Grand potential of free fermions on a two-dimensional net with coordination 5 and 6 at T = 1

The infinite net has sites A, B, C and D in each cell (r₁,r₂). The bonds are A–B, A–B(0,−1), A–B(0,1), A–C, A–C(0,−1), B–D, B–D(0,−1), C–C(0,1), C–D(−1,−1), C–D(−1,1), D–D(0,1) and their translates, where a bare letter means cell 0. Spinless fermions hop with the one-particle matrix h, whose elements are −1 on every bond, at zero chemical potential. With Boltzmann's constant 1, bound W = −T ln 2 − Ω, where Ω is the grand potential per site.

Bounds are rounded outwards (lower ones down, upper ones up), and the gaps between them come from the printed numbers.

Over h's eigenvalues ε, Ω = ⟨ε⟩/2 − T⟨ln 2cosh(ε/2T)⟩. So W is the mean of g(x) = ln cosh((1/2)√x) over the spectrum of x = h². As a sum of T ln(1 + x/ν²) over Matsubara frequencies ν, g has derivatives of alternating sign. The largest absolute row sum of h is 6, so x ≤ 36.

Summing the squares in a row of hᵏ gives the diagonal of h²ᵏ.
At A and B, h²: 5×1² = 5; h⁴: 5² + 2×3² + 2×2² + 12×1² = 63; h⁶: 15² + 4×12² + 2×6² + 2×5² + 2×4² + 6×3² + 14×2² + 10×1² = 1075; h⁸: 63² + 2×50² + 2×37² + 4×28² + 2×27² + 2×25² + 4×24² + 12² + 6×10² + 6×9² + 3×8² + 6×6² + 8×5² + 4×4² + 6×3² + 6×2² + 6×1² = 21841.
At C and D, h²: 6×1² = 6; h⁴: 6² + 4² + 6×2² + 12×1² = 88; h⁶: 4×16² + 2×12² + 2×6² + 9×4² + 8×3² + 12×2² + 6×1² = 1654.

For k = 0, 1, …, the moments mₖ = ⟨xᵏ⟩ begin 1, 11/2, 151/2, 2729/2, 57391/2, 1334341/2, 33175621/2, 862517625/2. The means of (36 − x)xᵏ begin 61/2, 245/2, 2707/2, 40853/2, 731735/2, 14860655/2.

A Gauss, Radau or Lobatto rule replaces the spectrum by a few weighted nodes with the same moments up to order K, fixing none, one or both ends of x's range as nodes. The others are the roots of a polynomial that is orthogonal under the weight which vanishes at those ends. The rule integrates a Hermite interpolant of g, whose remainder has one sign, so rules with a node at 0 give lower bounds and the others upper bounds.
K = 1: Lobatto gives (61/72) g(0) + (11/72) g(36), so W ≥ 0.352.
   Gauss gives g(11/2), so W ≤ 0.571.
K = 2: Radau gives (181/302) g(0) + (121/302) g(151/11), so W ≥ 0.474.
   Radau gives 0.9536 g(245/61) + (181/3902) g(36) ≈ 0.4151 + 0.1071, so W ≤ 0.523.
K = 3: Lobatto gives 0.53925 g(0) + 0.44435 g(2707/245) + 0.016399 g(36) ≈ 0 + 0.446 + 0.038, so W ≥ 0.484.
   Gauss, from the roots of 181x² − 3797x + 7218, gives 0.79785 g(2.1140) + 0.20215 g(18.864) ≈ 0.19452 + 0.30149, so W ≤ 0.497.
K = 4: Radau, from the roots of 401x² − 12179x + 67700, gives 0.4578 g(0) + 0.445045 g(7.32575) + 0.097185 g(23.046) ≈ 0 + 0.32256 + 0.16671, so W ≥ 0.4892.
   Radau, from the roots of 5839x² − 101601x + 148952, gives 0.736769 g(1.61616) + 0.25560 g(15.784) + 0.0076358 g(36) ≈ 0.13978 + 0.33533 + 0.01763, so W ≤ 0.4928.
K = 5: Lobatto, from the roots of 670284x² − 17171501x + 77959759, gives 0.4210 g(0) + 0.432857 g(5.89789) + 0.1422 g(19.72) + 0.003969 g(36) ≈ 0 + 0.2621 + 0.2188 + 0.0092, so W ≥ 0.4901.
   Gauss, from the roots of 278919x³ − 10825004x² + 96467011x − 93865734, gives 0.6534 g(1.107) + 0.2960 g(11.69) + 0.05060 g(26.01) ≈ 0.0865 + 0.3104 + 0.0943, so W ≤ 0.4912.

Gaps are relative to the last row's midpoint, W ≈ 0.491, and some odd K are skipped.
K | W ≥ | W ≤ | gap/W
6 | 0.49071 | 0.49100 | 0.059%
7 | 0.490785 | 0.490873 | 0.018%
8 | 0.490829 | 0.490856 | 0.0055%
10 | 0.4908403 | 0.4908428 | 0.00051%
12 | 0.49084123 | 0.49084149 | 5.3×10⁻⁵%
These rules and 20 exact moments took 0.2 s. The high-temperature series begins 11/16 − 151/384 + 2729/5760 − 975647/1290240 ≈ 0.01188, with growing terms from the second on. Over a range of T, K = 8 gives:
T | W ≥ | W ≤
4 | 0.166152 | 0.166153
2 | 0.305337 | 0.305338
1 | 0.490829 | 0.490856
1/2 | 0.6633 | 0.6653
1/4 | 0.780 | 0.796

Now reverse the hopping's sign on the bonds A–B and B–D and their translates.
At A, h²: 5×1² = 5; h⁴: 5² + 2×2² + 14×1² = 47; h⁶: 11² + 2×10² + 2×8² + 2×4² + 8×3² + 13×2² + 10×1² = 615.
At B, h²: 5×1² = 5; h⁴: 5² + 2×3² + 12×1² = 55; h⁶: 2×12² + 11² + 2×10² + 2×6² + 2×4² + 4×3² + 7×2² + 14×1² = 791.
At C, h²: 6×1² = 6; h⁴: 6² + 4² + 4×2² + 12×1² = 80; h⁶: 4×16² + 2×8² + 7×4² + 4×3² + 10×2² + 10×1² = 1350.
At D, h²: 6×1² = 6; h⁴: 6² + 4² + 6×2² + 12×1² = 88; h⁶: 4×16² + 2×12² + 2×6² + 7×4² + 4×3² + 8×2² + 10×1² = 1574.
The moments become 1, 11/2, 135/2, 2165/2, 39167/2, 754481/2, …, first differing at m₂. With the same K for both models, it takes K = 4 to prove that this lowers Ω, by W ≥ 0.5022 against the old bound, W ≤ 0.4928.